7 repelling beads joined by 9 springs

Classical beads a to g move in three dimensions. Each of the springs ab, ad, bc, be, bf, cd, cg, de, df has the energy r²/2, and each of the 21 pairs of beads adds −ln r, r being their distance. Springs can cross. Enclose the lowest energy E₀.

Bounds are rounded outwards (lower ones down, upper ones up), the best c down, and energies in other dimensions up. Unless stated otherwise, gaps come from the printed bounds.

For any w > 0, −ln r ≥ m(w) − wr²/2 with m = (1 + ln w)/2, and equality at w = 1/r². Giving each pair a weight w leaves Σ m(w) plus a quadratic form in the positions, with the matrix Ω = L − L(w), where L is the springs' graph Laplacian and L(w) that of the weights. So Ω ⪰ 0 proves E₀ ≥ Σ m(w).

Equal weights. The degrees are 2, 4, 3, 4, 2, 2, 1, and det(λ − L) = λ(λ − 2)²(λ − 4)(λ³ − 10λ² + 26λ − 14). Its lowest nonzero root, 0.7269, must cover the eigenvalue 7w of L(w), so w = 0.1038 (rounded down) and E₀ ≥ −13.29.

Paths. There are 9, 9, 3 pairs at graph distances D = 1, 2, 3. Try w = c/D². By Cauchy–Schwarz a pair's r² is at most D times the sum of r² along a shortest path, so it loads each spring there by c/D, shared equally among such paths. The loads, divided by c, are
cg: 1 + 2/2 + 3/3 = 3
bc cd: 1 + (11/4)/2 + (3/2)/3 = 2.875
ab ad be bf de df: 1 + (7/4)/2 + (1/2)/3 = 2.0417
Loads up to 1 keep Ω ⪰ 0, so c ≈ 0.3333. The unrounded c gives m ≈ −0.0493, −0.7425, −1.1479 and E₀ ≥ −10.57. Testing Ω directly allows c = 0.4033, for −8.57.

Free weights. E is convex in the Gram matrix of the beads, so its minimum in 6 dimensions is easy to find, and its unrounded distances give the best w, here rounded down.
pairs | D | r | w | m | r in 3D
ab ad be bf de df | 1 | 1.388 | 0.518 | 0.1711 | 1.21–1.57
bc cd | 1 | 1.761 | 0.322 | −0.0666 | 1.64–1.86
cg | 1 | 1.798 | 0.309 | −0.0872 | 1.80
ac ce cf | 2 | 2.561 | 0.152 | −0.4419 | 2.44–2.86
ae af ef | 2 | 1.994 | 0.251 | −0.1912 | 1.81–2.35
bd | 2 | 0.990 | 1.02 | 0.5099 | 0.91
bg dg | 2 | 3.523 | 0.0805 | −0.7597 | 3.41–3.64
ag eg fg | 3 | 4.245 | 0.0554 | −0.9466 | 4.09–4.61
Ω has the diagonal 0.255, 1.024, 1.591, 1.024, 0.255, 0.255, 0.364, and exact elimination finds only the positive pivots 0.255, 0.111, 0.128, 0.006, 0.002, 0.001. So E₀ ≥ −4.95. Weights of 14 digits (<0.01 s) give −4.93, and with the best of 150 descents in 3D,
−4.93 ≤ E₀ ≤ −4.74.

Relative to the spring energy, which the virial theorem fixes at 10.5, the gap is 81% with equal weights, 56% with paths, 36% with the best c and 1.8% with free weights. The relaxed optimum spans 4 dimensions (numerically), with Σx² = 14.5, 1.99, 1.99, 0.490 along its principal axes. The trial has Σx² = 15.0, 2.77, 1.36. Of the gap, from unrounded values, 0.4% is the quadratic form Ω, and the tangents lose 99.6%, led by the rows of ab (47.5%), ae (26.9%) and ac (10.1%). The best energies found in 1D (−2.14) and in 2D (−4.39) obey the same bound.